Bounds on the width of the lowest band of a planar rotor in the potential −6 cos φ − cos 2φ

A planar rotor has H = (n − g)² + V in units of its rotational constant, with V = −6 cos φ − cos 2φ and n = −i d/dφ on functions of period 2π. A flux of g quanta threads its ring. V has a local minimum of −7.00 at φ = 0; a local maximum of 5.00 at φ = π. Bound the width of the lowest band, Δ, which is the ground energy at g = ½ minus that at g = 0.

Bounds, including derived ones, are rounded outwards (lower ones down, upper ones up). Percentages and the relative width of Δ's interval come from the printed numbers.

Gauging g away makes ψ periodic at g = 0 and antiperiodic at g = ½. Let E₀ be the lowest periodic level, and E₊ and E₋ the lowest even and odd antiperiodic ones, so that Δ = min(E₊, E₋) − E₀. In z = cos φ, V = −2z² − 6z + 1. Each of these states has the sign of a known function G, so μₜ = ∫zᵗ Gψ dφ are moments of a positive measure (Handy and Bessis). Write (H − E)Gh = GR, with primes for d/dz. Then ∫GRψ = 0 for h = zᵗ is their recursion, and their Hankel minors are nonnegative.
For E₀, with G = 1 and μ₀ = 1:
  R = (z² − 1)h″ + zh′ + (−2z² − 6z + 1 − E)h
  −2μₜ₊₂ − 6μₜ₊₁ + [(t² + 1) − E]μₜ − t(t − 1)μₜ₋₂ = 0
  μ₂ = 0.5 − 0.5E − 3μ₁
  μ₃ = −1.5 + 1.5E + 10μ₁ − 0.5Eμ₁
  μ₄ = 4.75 − 6E + 0.25E² − 37.5μ₁ + 3Eμ₁
  μ₂ − μ₁² = 0.5 − 0.5E − 3μ₁ − μ₁² ≥ 0
For E₊, with G = cos(φ/2) and μ₀ = 1:
  R = (z² − 1)h″ + (2z − 1)h′ + (−2z² − 6z + 1.25 − E)h
  −2μₜ₊₂ − 6μₜ₊₁ + [0.25(4t² + 4t + 5) − E]μₜ − tμₜ₋₁ − t(t − 1)μₜ₋₂ = 0
  μ₂ = 0.625 − 0.5E − 3μ₁
  μ₃ = −2.375 + 1.5E + 10.625μ₁ − 0.5Eμ₁
  μ₄ = (537 − 424E + 16E² − 2800μ₁ + 192Eμ₁)/64
  μ₂ − μ₁² = 0.625 − 0.5E − 3μ₁ − μ₁² ≥ 0
For E₋, with G = sin(φ/2) and μ₀ = 1:
  R = (z² − 1)h″ + (2z + 1)h′ + (−2z² − 6z + 1.25 − E)h
  −2μₜ₊₂ − 6μₜ₊₁ + [0.25(4t² + 4t + 5) − E]μₜ + tμₜ₋₁ − t(t − 1)μₜ₋₂ = 0
  μ₂ = 0.625 − 0.5E − 3μ₁
  μ₃ = −1.375 + 1.5E + 10.625μ₁ − 0.5Eμ₁
  μ₄ = (345 − 424E + 16E² − 2672μ₁ + 192Eμ₁)/64
  μ₂ − μ₁² = 0.625 − 0.5E − 3μ₁ − μ₁² ≥ 0

An h with R > 0 contradicts this, and so excludes E. For G = 1 and E = −4.83,
  h = −z⁴ − z³ − z² − 1.8z − 0.24
  h′ = −4z³ − 3z² − 2z − 1.8
  h″ = −12z² − 6z − 2
  R = 2z⁶ + 8z⁵ − 13.83z⁴ − 5.23z³ + 13.45z² − 4.854z + 0.6008
R is positive for −1 < z < 1, with minimum 0.024 at z ≈ 0.916. Here h changes sign at z ≈ −0.143. Kept only where h < 0, so that hR < 0, the test function is a trial state of energy below E, so E₀ < −4.83.
For G = cos(φ/2) and E = −5.4,
  h = z² + 0.4
  h′ = 2z
  h″ = 2
  R = −2z⁴ − 6z³ + 11.85z² − 4.4z + 0.66
R is positive for −1 < z < 1. As h > 0 too, the local energy E + R/h exceeds E, and E₊ > −5.4 (Barta).
The table has the best bounds found as more moments are used, each with an exactly checked h. Diagonalization guides the search for E.

moments up to | E₀ | E₊ | E₋ | Δ | seconds
z⁴ | [−5.5, −3.3] | [−5.25, −3.9] | [−2.8, 1.0] | ≤ 1.6 | 0.09
z⁶ | [−4.948, −4.85] | [−4.924, −4.877] | [−1.19, −0.91] | ≤ 0.071 | 0.09
z⁸ | [−4.9061, −4.9036] | [−4.90528, −4.9043] | [−1.0328, −1.0256] | ≤ 0.0018 | 0.1
z¹⁰ | [−4.904908, −4.904873] | [−4.9048797, −4.904869] | [−1.02882, −1.028726] | ≤ 0.000039 | 0.1
z¹² | [−4.90489096, −4.90489068] | [−4.904874990, −4.904874913] | [−1.02876801, −1.02876729] | [0.000015690, 0.000016047] | 0.2
z¹⁶ | [−4.9048908239, −4.9048908238] | [−4.9048749551, −4.9048749549] | [−1.0287676233, −1.0287676231] | [0.0000158687, 0.0000158690] | 0.2

The last interval for Δ has a width of 1.9×10⁻⁵ times its midpoint. At g = ½ the ground state is even about φ = 0 in this gauge, and the first excitation energy lies in [3.8761073316, 3.8761073320].

The same method gives Δ as the moment of inertia is scaled, with V and the unit of energy kept. The factors 2 and 3 were not tried, as diagonalization gives too small a Δ there. The semiclassical estimate is 2ω exp(−S)/√(eπ), where ω is a well's harmonic quantum and S the action under the barrier at ω/2 above the minimum.

factor | Δ | ω | S | estimate | against the nearer bound
0.5 | [0.0015486, 0.0015499] | 6.325 | 7.634 | 0.00209 | 35% above
1 | [0.0000158687, 0.0000158690] | 4.472 | 11.959 | 1.96×10⁻⁵ | 24% above